Solvable potentials from below for a quadratic-plus-quartic potential in four dimensions

(a) A particle in four dimensions has H = −∇² + V with V = r⁴ + r² (ħ²/2m = 1). E₀ < E₁ < … are its levels with angular momentum ℓ = 3. Bound the first levels from below, each by its own solvable potential, and enclose the spacing E₁ − E₀.
(b) As in (a), with V = r⁴ + 2r².
(c) As in (a), with V = r⁴ + 9r².

Bounds are rounded outwards (lower ones down, upper ones up). Percentages and bounds on E₁ − E₀ come from the rounded numbers as printed.

(a) Writing ψ = r³Yf(r), with Y a spherical harmonic, makes f a radial function in 10 dimensions, with ∇²f = f″ + 9f′/r and weight r⁹.

By the min–max principle, V ≥ V₀ + C everywhere puts each level at least C above the matching level of V₀. The best V₀ can differ for each n.

Level n = 0. The harmonic potential V₀ = 49r²/9 has levels eₙ = (7/3)(4n + 10). Since
  V − V₀ + 400/81 = r⁴ − 40r²/9 + 400/81 = (r² − 20/9)² ≥ 0
min–max gives E₀ ≥ 70/3 − 400/81 = 1490/81.

Level n = 1. The harmonic potential V₀ = 25r²/4 has levels eₙ = (5/2)(4n + 10). Since
  V − V₀ + 441/64 = r⁴ − 21r²/4 + 441/64 = (r² − 21/8)² ≥ 0
min–max gives E₁ ≥ 35 − 441/64 = 1799/64.

Level n = 2. The harmonic potential V₀ = 64r²/9 has levels eₙ = (8/3)(4n + 10). Since
  V − V₀ + 75/8 = r⁴ − 55r²/9 + 75/8 = (r² − 55/18)² + 25/648 ≥ 0
min–max gives E₂ ≥ 48 − 75/8 = 309/8.

Upper bounds. The eigenvalues of H on any two-dimensional subspace, its Ritz values, lie above E₀ and E₁ in turn. Take φ = r e^(−3r²/2) and the orthogonal χ = (r² − 2)φ. Matrix elements are taken as (g, Hh) = ∫(g′h′ + Vgh). Averaging over the normalized φ², ⟨rⁿ⁺²⟩/⟨rⁿ⟩ = (n + 12)/6, so ⟨1/r²⟩ = 3/5, ⟨r²⟩ = 2, ⟨r⁴⟩ = 14/3, ⟨r⁶⟩ = 112/9 and ⟨r⁸⟩ = 112/3. Then
  (φ, Hφ) = ⟨r⁴ + 10r² − 6 + 1/r²⟩ = 14/3 + 20 − 6 + 3/5 = 289/15
  (φ, Hχ) = ⟨r⁶ + 8r⁴ − 32r² + 15 − 2/r²⟩ = 112/9 + 112/3 − 64 + 15 − 6/5 = −19/45
  (χ, Hχ) = ⟨r⁸ + 6r⁶ − 54r⁴ + 97r² − 36 + 4/r²⟩ = 112/3 + 224/3 − 252 + 194 − 36 + 12/5 = 102/5
  ‖χ‖² = ⟨r⁴ − 4r² + 4⟩ = 14/3 − 8 + 4 = 2/3
The Ritz values solve (E − 289/15)(E − 153/5) = 361/1350, so E₀ ≤ 374/15 − √((17/3)² + 361/1350) < 19.25 and E₁ ≤ 374/15 + √((17/3)² + 361/1350) < 30.63.

So 18.39 ≤ E₀ ≤ 19.25 and 28.10 ≤ E₁ ≤ 30.63, which gives 8.85 ≤ E₁ − E₀ ≤ 12.24. Numerically (not certified) the levels are 19.218, 30.532 and 42.787, so the lower bounds 18.39, 28.10 and 38.62 miss by 7.3%, 21% and 37% of the first spacing.

(b) Level n = 0. The harmonic potential V₀ = 25r²/4 has levels eₙ = (5/2)(4n + 10). Since
  V − V₀ + 289/64 = r⁴ − 17r²/4 + 289/64 = (r² − 17/8)² ≥ 0
min–max gives E₀ ≥ 25 − 289/64 = 1311/64.

Level n = 1. With the same comparison to V₀ = 25r²/4, min–max gives E₁ ≥ 35 − 289/64 = 1951/64.

Level n = 2. The harmonic potential V₀ = 9r² has levels eₙ = 3(4n + 10). Since
  V − V₀ + 49/4 = r⁴ − 7r² + 49/4 = (r² − 7/2)² ≥ 0
min–max gives E₂ ≥ 54 − 49/4 = 167/4.

Upper bounds. Take φ = √r·e^(−3r²/2) and the orthogonal χ = (r² − 11/6)φ. Averaging over the normalized φ², ⟨rⁿ⁺²⟩/⟨rⁿ⟩ = (n + 11)/6, so ⟨1/r²⟩ = 2/3, ⟨r²⟩ = 11/6, ⟨r⁴⟩ = 143/36, ⟨r⁶⟩ = 715/72 and ⟨r⁸⟩ = 12155/432. Then
  (φ, Hφ) = ⟨r⁴ + 11r² − 3 + 1/(4r²)⟩ = 143/36 + 121/6 − 3 + 1/6 = 767/36
  (φ, Hχ) = ⟨r⁶ + 55r⁴/6 − 175r²/6 + 27/4 − 11/(24r²)⟩ = 715/72 + 7865/216 − 1925/36 + 27/4 − 11/36 = −37/54
  (χ, Hχ) = ⟨r⁸ + 22r⁶/3 − 1871r⁴/36 + 686r²/9 − 44/3 + 121/(144r²)⟩ = 12155/432 + 7865/108 − 267553/1296 + 3773/27 − 44/3 + 121/216 = 13057/648
  ‖χ‖² = ⟨r⁴ − 11r²/3 + 121/36⟩ = 143/36 − 121/18 + 121/36 = 11/18
The Ritz values solve (E − 767/36)(E − 1187/36) = 1369/1782, so E₀ ≤ 977/36 − √((35/6)² + 1369/1782) < 21.25 and E₁ ≤ 977/36 + √((35/6)² + 1369/1782) < 33.04.

So 20.48 ≤ E₀ ≤ 21.25 and 30.48 ≤ E₁ ≤ 33.04, which gives 9.23 ≤ E₁ − E₀ ≤ 12.56. Numerically (not certified) the levels are 21.229, 32.987 and 45.663, so the lower bounds 20.48, 30.48 and 41.75 miss by 6.4%, 21% and 33% of the first spacing.

(c) Level n = 0. The harmonic potential V₀ = 49r²/4 has levels eₙ = (7/2)(4n + 10). Since
  V − V₀ + 169/64 = r⁴ − 13r²/4 + 169/64 = (r² − 13/8)² ≥ 0
min–max gives E₀ ≥ 35 − 169/64 = 2071/64.

Level n = 1. With the same comparison to V₀ = 49r²/4, min–max gives E₁ ≥ 49 − 169/64 = 2967/64.

Level n = 2. The harmonic potential V₀ = 121r²/9 has levels eₙ = (11/3)(4n + 10). Since
  V − V₀ + 400/81 = r⁴ − 40r²/9 + 400/81 = (r² − 20/9)² ≥ 0
min–max gives E₂ ≥ 66 − 400/81 = 4946/81.

Upper bounds. Take φ = √r·e^(−2r²) and the orthogonal χ = (r² − 11/8)φ. Averaging over the normalized φ², ⟨rⁿ⁺²⟩/⟨rⁿ⟩ = (n + 11)/8, so ⟨1/r²⟩ = 8/9, ⟨r²⟩ = 11/8, ⟨r⁴⟩ = 143/64, ⟨r⁶⟩ = 2145/512 and ⟨r⁸⟩ = 36465/4096. Then
  (φ, Hφ) = ⟨r⁴ + 25r² − 4 + 1/(4r²)⟩ = 143/64 + 275/8 − 4 + 2/9 = 18911/576
  (φ, Hχ) = ⟨r⁶ + 189r⁴/8 − 371r²/8 + 27/4 − 11/(32r²)⟩ = 2145/512 + 27027/512 − 4081/64 + 27/4 − 11/36 = −397/1152
  (χ, Hχ) = ⟨r⁸ + 89r⁶/4 − 5559r⁴/64 + 5537r²/64 − 11 + 121/(256r²)⟩ = 36465/4096 + 190905/2048 − 794937/4096 + 60907/512 − 11 + 121/288 = 302665/18432
  ‖χ‖² = ⟨r⁴ − 11r²/4 + 121/64⟩ = 143/64 − 121/32 + 121/64 = 11/32
The Ritz values solve (E − 18911/576)(E − 27515/576) = 157609/456192, so E₀ ≤ 23213/576 − √((239/32)² + 157609/456192) < 32.81 and E₁ ≤ 23213/576 + √((239/32)² + 157609/456192) < 47.80.

So 32.35 ≤ E₀ ≤ 32.81 and 46.35 ≤ E₁ ≤ 47.80, which gives 13.54 ≤ E₁ − E₀ ≤ 15.45. Numerically (not certified) the levels are 32.793, 47.747 and 63.400, so the lower bounds 32.35, 46.35 and 61.06 miss by 3.0%, 9.3% and 16% of the first spacing.